Weighted Anderson clusters for the spin-(1, ½) Heisenberg two-leg ladder

Each cell n ∈ ℤ has spins aₙ and bₙ of lengths 1 and ½ (ħ = 1), and

H = Σₙ [aₙ·aₙ₊₁ + bₙ·bₙ₊₁ − 0.5 aₙ·bₙ].

Bound the ground-state energy per cell, e, by sharing each coupling among its copies in a finite cluster, equally and then optimally.

Gaps and percentage ranges come from the printed, rounded bounds, and the ranges are rounded outwards (lower ends down, upper ends up).

If the translates of K add up to H, then e is at least K's lowest level. All bounds are verified and rounded outwards. On the consecutive sites a₁, b₁, a₂, b₂ (written a₁…b₂), equal shares give

K = a₁·a₂ + b₁·b₂ − (1/4) (a₁·b₁ + a₂·b₂).

For total spin 0, with a₁ + b₁ of length ½ or 3/2, the matrix is [[−11/12, −2√2/3], [−2√2/3, −7/3]]. The sectors of K begin at −(13 + √89)/8 ≈ −2.8042 for total spin 0 (2 multiplets), −1.962 for 1 (4), −0.902 for 2 (3) and 1 for 3 (1). So e ≥ −2.805.

On a₁…b₃, equal shares give

K = (1/2) (a₁·a₂ + a₂·a₃ + b₁·b₂ + b₂·b₃) − (1/6) (a₁·b₁ + a₂·b₂ + a₃·b₃).

The sectors of K begin at −1.843 for total spin ½ (13 multiplets), −2.142 for 3/2 (17), −1.395 for 5/2 (12), −0.433 for 7/2 (5) and 1 for 9/2 (1). So e ≥ −2.142.

The lowest multiplet has ⟨a₁·b₁⟩ = 0.38, ⟨a₂·b₂⟩ = 0.29 and ⟨a₃·b₃⟩ = 0.38. To first order, moving part of a negative coupling to a copy with a lower mean raises the level. Optimizing and rounding gives

K = 0.5 a₁·a₂ + 0.5 a₂·a₃ + 0.5 b₁·b₂ + 0.5 b₂·b₃ + 0.09 a₁·b₁ − 0.68 a₂·b₂ + 0.09 a₃·b₃.

The sectors of K begin at −2.099 for total spin ½, −2.1041 for 3/2, −1.351 for 5/2, −0.397 for 7/2 and 1 for 9/2. So e ≥ −2.105. This cluster's −2.104 in the table below uses the shares before rounding.

Matrix-product states of bond dimension χ give e ≤ −1.790 (χ = 2), −1.929 (χ = 4), −1.955 (χ = 8), −1.970 (χ = 16) and −1.973 (χ = 32 to 48). For 9 of the 15 clusters tried, picked by their results, the table has the lower bound with equal shares, that level's total spin, and the bound with optimized shares. A gap is the distance to −1.973 as a fraction of |e| ≈ 1.973.

cluster | spins | states | equal shares | total spin | gap | optimized | gap | time
a₁…b₂ | 4 | 36 | −2.805 | 0 | 42% | −2.805 | 42% | 0.01 s
a₁…a₃ | 5 | 108 | −2.318 | 1 | 17% | −2.316 | 17% | 0.02 s
a₁…b₃ | 6 | 216 | −2.142 | 3/2 | 8.6% | −2.104 | 6.6% | 0.04 s
a₁…a₄ | 7 | 648 | −2.161 | ½ | 9.5% | −2.102 | 6.5% | 0.09 s
a₁…b₄ | 8 | 1296 | −2.182 | 0 | 11% | −2.100 | 6.4% | 0.2 s
b₁…b₅ | 9 | 2592 | −2.137 | ½ | 8.3% | −2.078 | 5.3% | 0.3 s
a₁…a₅ | 9 | 3888 | −2.101 | 1 | 6.5% | −2.045 | 3.6% | 0.3 s
a₁…b₅ | 10 | 7776 | −2.072 | 3/2 | 5.0% | −2.023 | 2.5% | 0.6 s
b₁…b₆ | 11 | 15552 | −2.076 | 1 | 5.2% | −2.023 | 2.5% | 2 s

So −2.023 ≤ e ≤ −1.973. The lower bound comes from the row a₁…b₅, whose shares are listed below. The cluster b₁…b₅, which cuts a₁·a₂, b₀·b₁, a₁·b₁ on the left and a₅·a₆, b₅·b₆ on the right, leaves an optimized gap of 0.105, which is 1.5 times the 0.072 of a₁…a₅, which cuts a₀·a₁, b₀·b₁ on the left and a₅·a₆, b₄·b₅, a₅·b₅ on the right. On b₁…b₅ optimizing gains 0.059. With the rest kept equal, reweighting aₙ·aₙ₊₁ and bₙ·bₙ₊₁ alone recovers 78% of the unrounded gain; aₙ·bₙ alone, 10% (separate gains need not add up).

On a₁…b₅, the rounded shares below, listed from left to right, prove e ≥ −2.023. At the optimum, some state of the lowest level gives all copies of a term one mean. The means are uncertified.

term | copies' means at equal shares | new shares | common mean at the optimum | trial state
aₙ·aₙ₊₁ | −1.57, −1.31, −1.31, −1.57 | 0.16, 0.34, 0.34, 0.16 | −1.412 | −1.369
bₙ·bₙ₊₁ | −0.52, −0.39, −0.39, −0.52 | 0.17, 0.33, 0.33, 0.17 | −0.428 | −0.418
aₙ·bₙ | 0.38, 0.32, 0.36, 0.32, 0.38 | 0.05, −0.21, −0.18, −0.21, 0.05 | 0.366 | 0.375

The classical energy is −1.5, so fluctuations deepen it by 31.5 to 34.9%. Linear spin-wave theory gives −1.9211, above [−2.023, −1.973].

With coupling J on aₙ·bₙ, the cluster a₁…b₃ has these rounded best shares. The upper bounds use χ ≤ 16.

J | equal-share bound | shares of aₙ·aₙ₊₁ | bₙ·bₙ₊₁ | aₙ·bₙ | e ≥ | e ≤
−0.25 | −2.062 | 0.5, 0.5 | 0.5, 0.5 | 0.05, −0.35, 0.05 | −2.033 | −1.885
−0.75 | −2.235 | 0.5, 0.5 | 0.5, 0.5 | 0.1, −0.95, 0.1 | −2.199 | −2.070
−1 | −2.336 | 0.5, 0.5 | 0.5, 0.5 | 0.1, −1.2, 0.1 | −2.303 | −2.177
−1.5 | −2.552 | 0.5, 0.5 | 0.5, 0.5 | 0.1, −1.7, 0.1 | −2.527 | −2.403